Two-electron density-matrix bounds for HPCHO with C–P at 2.2 Å, (7e, 7o)

The model geometry is planar Cs, with these bond lengths in Å: C–O 1.21; C–P 1.86; C–H1 1.11; P–H2 1.43. Angles: O–C–P 125°, H1–C–P 114°, H2–P–C 93°. Dihedral: O–C–P–H2 0°. From there C–P is set to 2.2 Å, the pieces moving rigidly. H is the Coulomb Hamiltonian of 7 electrons in the 7 natural orbitals of a ²A″ CASSCF/cc-pVDZ solution, with 12 inner orbitals (11 a′, 1 a″) kept full. This finite model is defined by its integrals in double precision, and its lower bounds say nothing about the continuum.

Orbitals (Cs labels; main atomic weights):
1 (a′): σ(P–H2); P 3p 49%, H2 1s 47%
2 (a′): σ(C–P); P 3p 47%, C 2p 34%
3 (a″): π(C–O); O 2p 62%, C 2p 38%
4 (a″): P 3pπ
5 (a″): π*(C–O); C 2p 61%, O 2p 35%
6 (a′): σ*(C–P); P 3p 46%, C 2p 27%
7 (a′): σ*(P–H2); H2 1s 49%, P 3p 41%

The determinant Φ with occupations |2221000⟩ and unpaired spins up lies at −454.5614 hartree. E is H's lowest doublet eigenvalue, in millihartree (mEh) from there, and −E will be called the correlation energy. How closely does each positivity condition bound E, and what does it forbid?

Energy bounds are rounded outwards (lower ones down, upper ones up). The gaps and percentages that follow come from the printed numbers, and are rounded down where marked ≥.

⟨H⟩ is linear in the one- and two-electron density matrices (the moments), so its minimum under conditions that every state obeys is a lower bound, here certified in interval arithmetic. The minimizing moments are called the optimum. With annihilators a, occupations n = a†a and their total N, ⟨B†B⟩ ≥ 0 for any linear combination B of monomials aa (D), a†a† (Q) or a†a (G). For aaa (T1) or a†aa (T2), the three-electron terms cancel in ⟨B†B + BB†⟩ ≥ 0. With S_z = S = 1/2, the sum rules are ⟨X(N↑ − 4)⟩ = ⟨X(N↓ − 3)⟩ = ⟨XS₊⟩ = 0 for X = 1 or a†a. They fix 6 ↑↑, 12 ↑↓ and 3 ↓↓ electron pairs, and 3, 12 and 6 hole pairs. The 903 distinct moments fill blocks of these sizes.
operators | A′ | A″
D, Q, ΔS_z = 0 | 25 | 24
D, Q, ΔS_z = ±1 | 9 | 12
G, ΔS_z = 0 | 50 | 48
G, ΔS_z = ±1 | 25 | 24
T1, ΔS_z = ±1/2 | 72 | 75
T1, ΔS_z = ±3/2 | 16 | 19
T2, ΔS_z = ±1/2 | 244 | 246
T2, ΔS_z = ±3/2 | 72 | 75

H couples Φ by V = 173 mEh to a function with occupations |2201200⟩ that lies Δ = 848 above it, so those two alone reach about Δ/2 − √(V² + Δ²/4) = −34. Full CI (392 ²A″ functions) gives a state Ψ with the leading weights |2221000⟩ 0.912, |2201200⟩ 0.036, |2021020⟩ 0.025, |0221002⟩ 0.010, |2121010⟩ 0.0033, |2111110⟩ 0.0032 and occupations 1.975, 1.937, 1.915, 1.000, 0.085, 0.063, 0.025. Ψ proves E ≤ −82.9662 and is numerically exact, so a lower bound's gap to that is its own slack. Among cheaper upper bounds, CISD (85 functions) gives −78.6, CISDT (233 functions) gives −79.3 and CISDTQ (353 functions) gives −82.908, with excitations counted by orbital occupations.

In the ladder, Pauli caps each spin orbital at one electron. An eigenvalue is the least value of a condition's mean square over B with coefficients of norm 1, and the last column has those below −10⁻⁵ of the next two conditions, at each optimum.
conditions | E ≥ | gap | gap over −E | seconds | eigenvalues
D | −2639 | 2556.0338 | 3081% | 0.9 | Q −2.5, G −8.9
D+Pauli | −1917 | 1834.0338 | 2211% | 0.9 | Q −1.0, G −3.8
DQ | −518 | 435.0338 | 524% | 0.9 | G −1.7, T1 −0.48
DG | −90.00 | 7.0338 | 8.5% | 1.6 | Q −0.028, T1 −0.028
DQG | −87.99 | 5.0238 | 6.1% | 1.5 | T1 −0.0076, T2 −0.012
DQG+T1 | −83.802 | 0.8358 | 1.0% | 3.0 | T2 −0.0016
DQG+T2 | −83.0554 | 0.0892 | 0.11% | 16 | –
DQG+T1+T2 | −83.0549 | 0.0887 | 0.11% | 19 | –

D alone lets orbital 3 [π(C–O)] hold 3.46 electrons, and Pauli closes 28% of the D gap.

The D+Pauli optimum violates Q, for example on orbital 1 [σ(P–H2)]. For B = a†₁↑a†₁↓, B†B = (1−n₁↑)(1−n₁↓) = 1 − n₁↑ − n₁↓ + n₁↑n₁↓ has the mean 0.011 in Ψ, but −0.948 in that optimum. In all, Q closes 76% of the D+Pauli gap. Imposing this inequality alone gives E ≥ −1605, or 22% of the gain from Q.

The DQ optimum violates G, for example on orbitals 1 [σ(P–H2)], 6 [σ*(C–P)] and 7 [σ*(P–H2)]. Take B₁ = a†₆↑a₁↓ and B₂ = a†₆↑a₇↓.
rounded mean of | Ψ | DQ
B₁†B₁ = n₁↓(1−n₆↑) = n₁↓ − n₁↓n₆↑ | 0.955 | 0.211
B₂†B₂ = (1−n₆↑)n₇↓ = n₇↓ − n₆↑n₇↓ | 0.011 | −0.052
B₁†B₂ = (1 − n₆↑)a†₁↓a₇↓ | −0.016 | 0.342
The last column's −0.052 for B₂ is already impossible, and the cross term makes it worse. For B = B₁ − B₂, ⟨B†B⟩ = 0.211 − 0.052 − 2×0.342 = −0.525, against 0.998 in Ψ. In all, G closes 99% of the DQ gap. Imposing this 2×2 block alone gives E ≥ −514, or 0.9% of the gain from G. All of G on these 3 orbitals gives E ≥ −501, or 4.0% of that gain.

The DG optimum violates Q, for example on orbitals 1 [σ(P–H2)], 2 [σ(C–P)] and 6 [σ*(C–P)]. Take B₁ = a†₆↑a†₆↓, B₂ = a†₂↑a†₂↓ and B₃ = a†₁↑a†₁↓.
rounded mean of | Ψ | DG
B₁†B₁ = (1−n₆↑)(1−n₆↓) = 1 − n₆↑ − n₆↓ + n₆↑n₆↓ | 0.964 | 0.962
B₂†B₂ = (1−n₂↑)(1−n₂↓) = 1 − n₂↑ − n₂↓ + n₂↑n₂↓ | 0.027 | 0.028
B₃†B₃ = (1−n₁↑)(1−n₁↓) = 1 − n₁↑ − n₁↓ + n₁↑n₁↓ | 0.011 | 0.012
B₁†B₂ = a₆↓a₆↑a†₂↑a†₂↓ = a†₂↑a†₂↓a₆↓a₆↑ | −0.160 | −0.165
B₁†B₃ = a₆↓a₆↑a†₁↑a†₁↓ = a†₁↑a†₁↓a₆↓a₆↑ | −0.006 | −0.048
B₂†B₃ = a₂↓a₂↑a†₁↑a†₁↓ = a†₁↑a†₁↓a₂↓a₂↑ | 0.001 | −0.009
For B = B₁ + 4B₂ + 3B₃, the last column gives ⟨B†B⟩ = 0.962 + 16×0.028 + 9×0.012 − 8×0.165 − 6×0.048 − 24×0.009 = −0.306, against 0.203 in Ψ. In all, Q closes 29% of the DG gap. Imposing this 3×3 block alone gives E ≥ −89.74, or 13% of the gain from Q. All of Q on these 3 orbitals gives E ≥ −89.71, or 14% of that gain.

The DQG optimum violates T1, for example on orbitals 2 [σ(C–P)], 3 [π(C–O)], 5 [π*(C–O)] and 6 [σ*(C–P)]. Take B₁ = a₆↓a₆↑a₃↑ and B₂ = a₆↑a₅↓a₂↑ (braces are anticommutators).
rounded mean of | Ψ | DQG
{B₁†, B₁} = n₃↑n₆↑n₆↓ + (1−n₃↑)(1−n₆↑)(1−n₆↓) = 1 − n₃↑ − n₆↑ − n₆↓ + n₃↑n₆↑ + n₃↑n₆↓ + n₆↑n₆↓ | 0.0642 | 0.0622
{B₂†, B₂} = n₂↑n₅↓n₆↑ + (1−n₂↑)(1−n₅↓)(1−n₆↑) | 0.0018 | −0.0010
{B₁†, B₂} = −[n₆↑ + (1−n₆↑)]a†₃↑a†₆↓a₅↓a₂↑ = −a†₃↑a†₆↓a₅↓a₂↑ | −0.0089 | −0.0138
The last column's −0.0010 for B₂ is already impossible, and the cross term makes it worse. For B = B₁ + 3B₂, ⟨B†B + BB†⟩ = 0.0622 − 9×0.0010 − 6×0.0138 = −0.0296, against 0.0270 in Ψ. In all, T1 closes 83% of the DQG gap. Imposing this 2×2 block alone gives E ≥ −87.91, or 1.9% of the gain from T1. All of T1 on these 4 orbitals gives E ≥ −86.60, or 33% of that gain.

The DQG optimum violates T2, for example on orbitals 2 [σ(C–P)], 3 [π(C–O)], 5 [π*(C–O)] and 6 [σ*(C–P)]. Take B₁ = a†₅↓a₆↓a₆↑ and B₂ = a†₃↑a₆↑a₂↑.
rounded mean of | Ψ | DQG
{B₁†, B₁} = (1−n₅↓)n₆↑n₆↓ + n₅↓(1−n₆↑)(1−n₆↓) = n₅↓ − n₅↓n₆↑ − n₅↓n₆↓ + n₆↑n₆↓ | 0.0632 | 0.0613
{B₂†, B₂} = n₂↑(1−n₃↑)n₆↑ + (1−n₂↑)n₃↑(1−n₆↑) | 0.0021 | −0.0009
{B₁†, B₂} = −[n₆↑ + (1−n₆↑)]a†₃↑a†₆↓a₅↓a₂↑ = −a†₃↑a†₆↓a₅↓a₂↑ | −0.0089 | −0.0138
The last column's −0.0009 for B₂ is already impossible, and the cross term makes it worse. For B = B₁ + 3B₂, ⟨B†B + BB†⟩ = 0.0613 − 9×0.0009 − 6×0.0138 = −0.0296, against 0.0287 in Ψ. In all, T2 closes 98% of the DQG gap. Imposing this 2×2 block alone gives E ≥ −87.92, or 1.4% of the gain from T2. All of T2 on these 4 orbitals gives E ≥ −86.41, or 32% of that gain.

The DQG+T1 optimum violates T2, for example on orbitals 1 [σ(P–H2)], 2 [σ(C–P)], 4 [P 3pπ], 6 [σ*(C–P)] and 7 [σ*(P–H2)]. Take B₁ = a†₄↑a₇↓a₄↓, B₂ = a†₆↑a₇↓a₂↓ and B₃ = a†₇↑a₇↓a₁↓.
rounded mean of | Ψ | DQG+T1
{B₁†, B₁} = (1−n₄↑)n₄↓n₇↓ + n₄↑(1−n₄↓)(1−n₇↓) = n₄↑ − n₄↑n₄↓ − n₄↑n₇↓ + n₄↓n₇↓ | 0.97961 | 0.97901
{B₂†, B₂} = n₂↓(1−n₆↑)n₇↓ + (1−n₂↓)n₆↑(1−n₇↓) | 0.04051 | 0.04004
{B₃†, B₃} = n₁↓(1−n₇↑)n₇↓ + (1−n₁↓)n₇↑(1−n₇↓) | 0.00127 | 0.00139
{B₁†, B₂} = −[n₇↓ + (1−n₇↓)]a†₄↓a†₆↑a₄↑a₂↓ = −a†₄↓a†₆↑a₄↑a₂↓ | −0.04718 | −0.04667
{B₁†, B₃} = −[n₇↓ + (1−n₇↓)]a†₄↓a†₇↑a₄↑a₁↓ = −a†₄↓a†₇↑a₄↑a₁↓ | 0.03011 | 0.03392
{B₂†, B₃} = −[n₇↓ + (1−n₇↓)]a†₂↓a†₇↑a₆↑a₁↓ = −a†₂↓a†₇↑a₆↑a₁↓ | −0.00462 | −0.00550
For B = B₁ − 3B₂ − 27B₃, the last column gives ⟨B†B + BB†⟩ = 0.97901 + 9×0.04004 + 729×0.00139 + 6×0.04667 − 54×0.03392 − 162×0.00550 = −0.08998, against 0.17873 in Ψ. In all, T2 closes 89% of the DQG+T1 gap. Imposing this 3×3 block alone gives E ≥ −83.790, or 1.6% of the gain from T2. All of T2 on these 5 orbitals gives E ≥ −83.728, or 9.9% of that gain.

The optima's moments, here and above, are uncertified. In this selection, n with no arrow counts both spins.
rounded mean of | Ψ | DQG+T1+T2 | DQG+T1 | DQG | DQ
n₁ | 1.975 | 1.975 | 1.974 | 1.973 | 1.395
n₂ | 1.937 | 1.937 | 1.935 | 1.930 | 1.264
n₃ | 1.915 | 1.915 | 1.914 | 1.911 | 1.033
n₄ | 1.000 | 1.001 | 1.002 | 1.001 | 1.025
n₅ | 0.085 | 0.085 | 0.086 | 0.088 | 0.944
n₆ | 0.063 | 0.063 | 0.064 | 0.069 | 0.736
n₇ | 0.025 | 0.025 | 0.025 | 0.027 | 0.603
a†₅↑a†₅↓a₃↓a₃↑ | −0.189 | −0.189 | −0.189 | −0.192 | −0.008
a†₆↑a†₆↓a₂↓a₂↑ | −0.160 | −0.160 | −0.161 | −0.165 | −0.125
a†₇↑a†₇↓a₁↓a₁↑ | −0.104 | −0.104 | −0.104 | −0.106 | −0.067

So −83.0549 ≤ E ≤ −82.9662. CISD provably holds at least 78.6/87.99 ≥ 89.3% of the correlation energy by DQG, and 78.6/83.0549 ≥ 94.6% by DQG+T1+T2.